Closed-form bounds for a 16-site piece of the square lattice in the Hubbard model

The sites, with one orbital each, lie on a square grid:

 1   2   3   4
 5   6   7   8
         9  10  11
        12  13  14
        15  16

The 22 nearest-neighbour bonds are 1–2–3–4, 5–6–7–8, 9–10–11, 12–13–14, 15–16, 1–5, 2–6, 3–7, 4–8, 7–9, 8–10, 9–12, 10–13, 11–14, 12–15 and 13–16. The Hamiltonian is H = −t Σ hᵢⱼ + U Σ nᵢ↑nᵢ↓, where hᵢⱼ = Σσ (c†ᵢσ cⱼσ + h.c.) hops along a bond. Here t = 1 and U = 3, so energies are in units of t.

We bracket E₀, the lowest energy of this finite lattice model with 16 electrons, from the bond graph and its spectrum. Working figures are rounded, while bounds come from interval arithmetic.

Bounds are rounded outwards (lower ones down, upper ones up), and working figures to the nearest. Gaps and percentages come from the printed bounds, and a percentage after “at least” is rounded down.

The graph is bipartite, with the eight sites 1, 3, 6, 8, 9, 11, 13 and 15 on one sublattice and eight on the other, so by Lieb's theorem the ground state has spin 0. Its adjacency matrix A has two zero eigenvalues, and the others are ±x, where y = x² solves y⁷ − 22y⁶ + 174y⁵ − 621y⁴ + 1051y³ − 801y² + 232y − 21 = 0. So x = 3.0125, 2.4937, 1.7597, 1.4101, 1.0678, 0.5567 and 0.4135. Dropping the repulsion gives E₀ ≥ −2Σx ≥ −21.429.

At half filling the repulsion equals 1.5Σ(nᵢ − 1)². Give each site all of its repulsion and half of each hop. Its d neighbours act as one orbital with hopping √d/2, so that star's lowest energy is 0.75 − √(0.5625 + d). With seven of degree 2, six of degree 3 and three of degree 4, E₀ ≥ −7×0.8508 − 6×1.1375 − 3×1.3861 = −16.9389.

Langer and Mattis's bound splits H − 12 by spin, into two copies of Tσ + 0.75Σsᵢ(nᵢσ − ½), where Tσ is one spin's hopping and sᵢ = 2nᵢ,−σ − 1 = ±1 is conserved. With s the diagonal matrix of those signs, each is at least −½tr√(A² + 0.5625 − 0.75(As + sA)). Changing sign on one sublattice reverses only the last term, so by concavity it can be dropped:
E₀ ≥ 12 − tr√(A² + 0.5625) ≈ 12 − 2(3.1045 + 2.6040 + 1.9129 + 1.5971 + 1.3049 + 0.9340 + 0.8564) − 2×0.75 = −14.1276, and the certified bound is E₀ ≥ −14.128.

Counting closed walks avoids the eigenvalues. From tr A² = 44, Jensen's inequality gives E₀ ≥ 12 − 16√(11/4 + 0.5625) ≥ −17.121. The graph has 22 bonds, 43 two-bond paths, 85 three-bond paths, 18 three-armed stars, seven 4-cycles, 30 tailed 4-cycles and six 6-cycles, so tr A⁴ = 2×22 + 4×43 + 8×7 = 272 and tr A⁶ = 2×22 + 12×43 + 6×85 + 12×18 + 48×7 + 12×30 + 12×6 = 2054. The Gauss rule with these moments of y = x² has nodes at the roots of 302y² − 2612y + 2049, 0.8725 and 7.7765, with weights 11.6489 and 4.3511. It can only overestimate √(y + 0.5625), whose fourth derivative is negative, so E₀ ≥ −14.520, which recovers 87% of the 2.993 that Jensen lost.

For upper bounds, let the two spins fill the negative levels of −A with opposite staggered potentials ±Δ. At Δ = 1, with ω = √(x² + Δ²), each eigenvalue ±x contributes −x²/ω to the hopping energy and Δ/ω to the total staggered moment.

x | eigenvalues | ω | x²/ω | Δ/ω
3.0125 | 2 | 3.1741 | 2.8591 | 0.3150
2.4937 | 2 | 2.6867 | 2.3146 | 0.3722
1.7597 | 2 | 2.0240 | 1.5299 | 0.4941
1.4101 | 2 | 1.7287 | 1.1502 | 0.5785
1.0678 | 2 | 1.4629 | 0.7794 | 0.6836
0.5567 | 2 | 1.1445 | 0.2708 | 0.8737
0.4135 | 2 | 1.0821 | 0.1580 | 0.9241
0.0000 | 2 | 1.0000 | 0.0000 | 1.0000

The hopping energy is −18.1240, and the moment per site is m = 0.65515. Each site's double occupancy is (1 − mᵢ²)/4, and uneven moments only lower the total, so this spin-density wave's repulsion is at most 12(1 − m²) ≈ 6.8493, and E₀ ≤ −11.274. A self-consistent unrestricted determinant reaches −11.301, with |n↑ − n↓| = 0.71 (11, 15, 16), 0.70 (1, 5, 14), 0.68 (4), 0.64 (6), 0.63 (2), 0.62 (8, 12), 0.60 (3), 0.59 (9, 13) and 0.56 (7, 10) on the sites in brackets.

A product of singlets puts the two-electron ground state on 1–5, 2–6, 3–4, 7–9, 8–10, 11–14, 12–15 and 13–16 (1.5 − √6.25 = −1.0000 each). The other 14 bonds average to zero, so E₀ ≤ −8.000.

With the unrestricted determinant, −14.128 ≤ E₀ ≤ −11.301, a gap of 25% of that state's binding energy from separate sites. A matrix-product state of bond dimension 200 reaches −12.460, so at least 40% of that gap is on the upper side. Redoing the closed-form constructions at other U gives:

U | E₀ ≥ | ≤ spin-density wave | ≤ product of singlets | gap to the best of these
0.5 | −19.789 | −19.467 | −14.124 | 1.7%
1 | −18.358 | −17.539 | −12.492 | 4.7%
2 | −15.998 | −14.001 | −9.888 | 14%
4 | −12.607 | −9.287 | −6.627 | 36%
8 | −8.619 | −5.231 | −3.777 | 65%
16 | −5.065 | −2.713 | −1.969 | 87%